The dipole polarizability of a confined Coulomb centre, in two dimensions

One particle moves in the 2D continuum with H = −½∇² + V and V = 1/(1 − r)² − 1/(r(1 − r)) for r < 1, with a hard wall at r = 1. The positive function ψ = (1 − r)² solves Hψ = Eψ with E = 0, and so is the ground state. For W = r cos φ, bound α = 2⟨Wψ|(H − E)⁻¹|Wψ⟩/⟨ψ|ψ⟩ from both sides, using only averages in ψ. Bounds are rounded outwards. Widths are taken from the printed bounds; other table entries, intermediate steps and diagnostics use unrounded values.

As an exception, percentages come from the printed numbers.

The density ψ² has ⟨r⟩ = 2/7, ⟨r²⟩ = 3/28, ⟨r³⟩ = 1/21 and ⟨r⁴⟩ = 1/42. With u = rψ′/ψ, ⟨u²⟩ = 2, ⟨u²r⟩ = 8/7 and ⟨u²r²⟩ = 5/7, and by parts ⟨2urᵏ⟩ = −(k + 2)⟨rᵏ⟩. The angular factor Y = cos φ has mean square 1/2, and −r²∇²Y = Y.

For a trial response Fψ, the energy above E is ½⟨|∇F|²⟩, so Hylleraas's principle reads α ≥ ⟨4FW − |∇F|²⟩. With F = f(r)Y this is (1/2)⟨4fr − f′² − f²/r²⟩. The best multiple of r gives Kirkwood's α ≥ (1/2)×(3/14)²/2 = 9/784 ≈ 0.01147. Adding r² gives the matrix [2, 6/7; 6/7, 15/28] and source v = (3/14, 2/21), so f = 13r/132 + 2r²/99 and α ≥ (1/2)×(383/16632) = 383/33264 ≈ 0.011513.

From above, take any flow J that carries the induced charge, −∇·(ψ²J) = 2ψ²W. Then ⟨4FW − |∇F|²⟩ = ⟨|J|² − |J − ∇F|²⟩, so α ≤ ⟨|J|²⟩ (Thomson's principle), with no need for a gap. For J = aY r̂ + br∇Y, any a(r) fixes b = 2r² + ra′ + (1 + 2u)a, and α ≤ (1/2)⟨a² + b²⟩. A purely angular flow gives α ≤ 2⟨r⁴⟩ = 1/21 ≈ 0.04762. For a = c, the bound is (1/2)[2/21 − 2×(9/14)c + Bc²], with B = 4×2 − 2 = 6. At c = 3/28 it is α ≤ 31/2352 ≈ 0.01319. Two terms have B = [6, 20/7; 20/7, 47/28] and the source 3v, so a = 103/748 − 12r/187 and α ≤ 787/62832 ≈ 0.012526.

With n terms on each side (powers 1, 2, 3, 4, … in f, and one lower in a):
n | ms | α ≥ | α ≤ | width/α
1 | 0.9 | 0.0114 | 0.0132 | 16%
2 | 0.9 | 0.0115 | 0.0126 | 9.5%
3 | 2 | 107/9240 | 107/9240 | 0

The bounds meet, so J = ∇F and α is exact. Kirkwood's value, 9/784, is 0.87% too low. Read backwards with the last row, Unsöld's α ≤ 2⟨W²⟩/Δ limits the gap Δ from E to this channel's spectrum to at most 9.253.